Free energy of the lattice gas with at most two particles to a bond on the bilayer triangular lattice

The infinite bilayer triangular lattice has sites A and B in each cell (x,y). The bonds are A–A(1,0), A–A(0,1), A–A(1,−1), A–B, B–B(1,0), B–B(0,1), B–B(1,−1) and their translates, where a bare letter means cell 0. Each site holds n = 0 to 2 particles, and cᵢⱼ is 1 if nᵢ + nⱼ > 2 and otherwise 0. The Boltzmann weight has a factor (1 − cᵢⱼ) for each bond and (2/3)^nᵢ for each site. Z sums these weights on a box of N sites with free boundaries. Bound p = lim (ln Z)/N, which is −βf per site.

Bounds are rounded outwards (lower ones down, upper ones up), and the gaps between them come from the printed numbers.

Give the states 0, 1, 2 independent probabilities (3/5, 2/5, 0) on every site, which breaks no exclusion. By Gibbs–Bogoliubov, p is at least any state's entropy plus its mean log weight, here 0.6730 + (2/5) ln(2/3), so p ≥ 0.5108.

Order the sites by y, then x, then letter, and write the weight as a product of one factor W per site, which depends on that site and on a few earlier ones, its shield. Summing over the last site turns its W into a number R(shield), and so on backwards, so each site multiplies Z by between min R and max R. Moving a positive factor from some sites in one W to their translates in another leaves p unchanged, and can make R more even. Each site is numbered 0, and its shield 1, 2, … is the first k of its list, but always includes those before the semicolon, with which it interacts.
A: A(−1,0), A(1,−1), A(0,−1); B(−1,0), A(2,−1), B(1,−1), B(0,−1), B(2,−1), A(3,−1), A(−2,0)
B: A, B(−1,0), B(1,−1), B(0,−1); B(2,−1), A(−1,0), A(2,−1), B(3,−1), B(−2,0), A(1,−1)
States that break an exclusion within the shield cannot occur, and are left out.

With nothing moved, only the sites that interact with site 0 matter.
A: With the exclusion already obeyed on 1–3 and 2–3, W = (1 − c₀₁)(1 − c₀₂)(1 − c₀₃) · (2/3)^n₀, so R(000) = 1 + 2/3 + 4/9 = 19/9, R(002) = R(020) = R(120) = R(200) = R(210) = R(220) = 1, and otherwise R = 5/3.
B: With the exclusion already obeyed on 2–4 and 3–4, W = (1 − c₀₁)(1 − c₀₂)(1 − c₀₃)(1 − c₀₄) · (2/3)^n₀, so R(0000) = 1 + 2/3 + 4/9 = 19/9, R(0001) = R(0010) = R(0011) = R(0100) = R(0101) = R(0110) = R(0111) = R(1000) = R(1001) = R(1010) = R(1011) = R(1100) = R(1101) = R(1110) = R(1111) = 1 + 2/3 = 5/3, and otherwise R = 1.
Hence 1 × 1 ≤ e^(2p) ≤ 19/9 × 19/9, and 0.000 ≤ p ≤ 0.748.

At k = 3, move factors from 1 of A to 0 of A; 2 of A to 0 of A; 3 of A to 0 of A and 2 of B to 0 of B.
A: With the exclusion already obeyed on 1–3 and 2–3, W = (1 − c₀₁)(1 − c₀₂)(1 − c₀₃) · (2/3)^n₀ · (10/11)^(3n₀² − n₁² − n₂² − n₃²), so R(000) = 1.642, R(001) = R(010) = R(100) = 1.651, R(002) = R(020) = R(200) = 1.464, R(011) = R(101) = R(110) = 1.816, R(111) = 1.998, R(120) = R(210) = 1.611, R(220) = 2.144.
B: With the exclusion already obeyed on 2–4 and 3–4, W = (1 − c₀₁)(1 − c₀₂)(1 − c₀₃)(1 − c₀₄) · (2/3)^n₀ · (6/7)^(n₀² − n₂²). The 42 sums run from R(0002) = 1.000 to R(0200) = 1.853.
Hence, rounding outwards, 1.464 × 1.000 ≤ e^(2p) ≤ 2.144 × 1.853, and 0.190 ≤ p ≤ 0.690.

Next, arbitrary moved factors are optimized for each side separately, the lower one by a local search. The upper bound is then the Markov entropy decomposition, which replaces the entropy per site by that of a site given its shield. Gaps are relative to Δ ≈ 0.519, the midpoint of the best bounds.
k | shield states | p ≥ | p ≤ | gap/Δ | time
3 | 56 | 0.513 | 0.546 | 6.4% | 0.2 s
4 | 73 | 0.513 | 0.546 | 6.4% | 0.3 s
5 | 163 | 0.513 | 0.525 | 2.3% | 0.3 s
6 | 333 | 0.5154 | 0.5243 | 1.7% | 0.4 s
7 | 642 | 0.5180 | 0.5195 | 0.29% | 0.7 s
8 | 1,435 | 0.5180 | 0.5194 | 0.27% | 2 s
9 | 3,450 | 0.5180 | 0.5193 | 0.25% | 9 s
10 | 6,699 | 0.5180 | 0.5191 | 0.21% | 53 s

Adding B(0,−1) for A and A(2,−1) for B at k = 7 divides the gap by 5.9, while adding B(−1,0) for A at k = 4 doesn't change it to the digits shown. The Bethe approximation, 0.5189, is not excluded by the bounds. At k = 6, the upper bound is 0.748 with nothing moved, 0.5631 with one-site factors, 0.5277 with pairs and 0.5243 with triples, as with all factors.

The local distribution that attains the k = 10 upper bound has, uncertified, ⟨nᵢ⟩ = 0.391, against 0.400 in the product state. With the weight (2/3)^(nᵢ) changed to w^(nᵢ), the bounds on p are these.
w | product state ≥ | k = 6 ≥ | k = 6 ≤
1/3 | 0.287 | 0.2978 | 0.3026
1/2 | 0.405 | 0.4133 | 0.4207
3/5 | 0.470 | 0.4758 | 0.4843
2/3 | 0.510 | 0.5154 | 0.5243
3/4 | 0.559 | 0.5629 | 0.5720
4/5 | 0.587 | 0.5906 | 0.5994
7/8 | 0.628 | 0.6309 | 0.6392